The mixture A₄B₂ in a three-dimensional trap, with Coulomb forces

Four bosons A of mass 1 and two bosons B of mass 4 move in ℝ³, each with p²/2m + ½mx² (ħ = ω = 1). A pair at distance r has V = 4/r for AA, V = 6/r for AB and V = 9/r for BB. E is the ground-state energy.

Bounds, including those on the pairs' levels, are rounded outwards (lower ones down, upper ones up). The gap and its percentage come from the printed numbers.

The total mass is 4 + 8 = 12. Post's identity makes H − 3/2 a sum of pair terms ½wp² + ½kr² + V, with k = mm′/12 and w = (m + m′)²/(12mm′). Bazley's projection certifies their levels.
pair | number | k | w | √(wk) | first order | level ≥
AA | 6 | 1/12 | 1/3 | 0.16667 | 0.2500 + 3.1915 | 1.7978
AB | 8 | 1/3 | 25/48 | 0.41667 | 0.6250 + 6.0555 | 3.8027
BB | 1 | 4/3 | 1/3 | 0.66667 | 1.0000 + 14.3619 | 7.7300
So E ≥ 1.5 + 6 × 1.7978 + 8 × 3.8027 + 7.7300 = 50.4384.

The internal kinetic energy of A₄ and B₂ can be reshared, since any normalized mix of pᵢ − P/N, pⱼ − P′/N′ and two species' relative momentum is conjugate to r, with P and P′ their total momenta. A share s from N bosons of total mass M gives like pairs w = 4s/M, and n unlike pairs √w = Σ√(s(N − 1)²/Mn) + √((M + M′)²/12MM′n). A gives 0.33 (was 1/3) to AA and 0.67 (was 2/3) to AB; B gives 0.34 (was 1/3) to AB and 0.66 (was 2/3) to BB (0.37 s to optimize).
pair | w, rounded down | √(wk) | first order | level ≥
AA | 0.33 × 1 ≥ 0.33000 | 0.1658 | 0.2487 + 3.1996 | 1.7971
AB | [√(0.67 × 9/32) + √(0.34 × 1/64) + √(3/64)]² ≥ 0.52343 | 0.4177 | 0.6266 + 6.0480 | 3.8036
BB | 0.66 × 1/2 ≥ 0.33000 | 0.6633 | 0.9950 + 14.3981 | 7.7270
Now E ≥ 1.5 + 6 × 1.7971 + 8 × 3.8036 + 7.7270 = 50.4384.

From above take exp(−½Σar²), with a = −0.0001 for AA, 0.095 for AB and 0.15 for BB. A pair has ⟨r²⟩ = (3/2)R and ⟨1/r⟩ = 2/√(πR), where R is its resistance in a network of conductances a. Modes within A have stiffness −4 × 0.0001 + 2 × 0.095 = 0.1896 and within B have stiffness 4 × 0.095 + 2 × 0.15 = 0.68. Energies are rounded up.
pair | R | (3/4)a(1/m + 1/m′) | (3/4)kR | ⟨V⟩ | all such pairs
AA | 2/0.1896 ≈ 10.5485 | −0.0001 | 0.6593 | 1.3897 | 12.2934
AB | (3/4)/0.1896 + (1/2)/0.68 + 1/0.7600 ≈ 6.0068 | 0.0891 | 1.5017 | 2.7624 | 34.8256
BB | 2/0.68 ≈ 2.9412 | 0.0563 | 2.9412 | 5.9216 | 8.9191
With the centre of mass, E ≤ 57.5381.

So 50.4384 ≤ E ≤ 57.5381. The gap 7.0997 is 20% of the trial state's Σ|⟨V⟩| = 36.4, and resharing gained nothing. Gaussians of the unrounded widths overshoot the reshared levels by totals of 1.6522 for AA, 4.2068 for AB and 1.2200 for BB, leaving 0.0207 for the trial state's extra kinetic energy and rounding.

Scaling every V gives:
V for AB | A's share to AB | Post | reshared | upper
1.2/r | 0.68 | 21.340 | 21.340 | 22.449
24/r | 0.67 | 118.051 | 118.051 | 141.032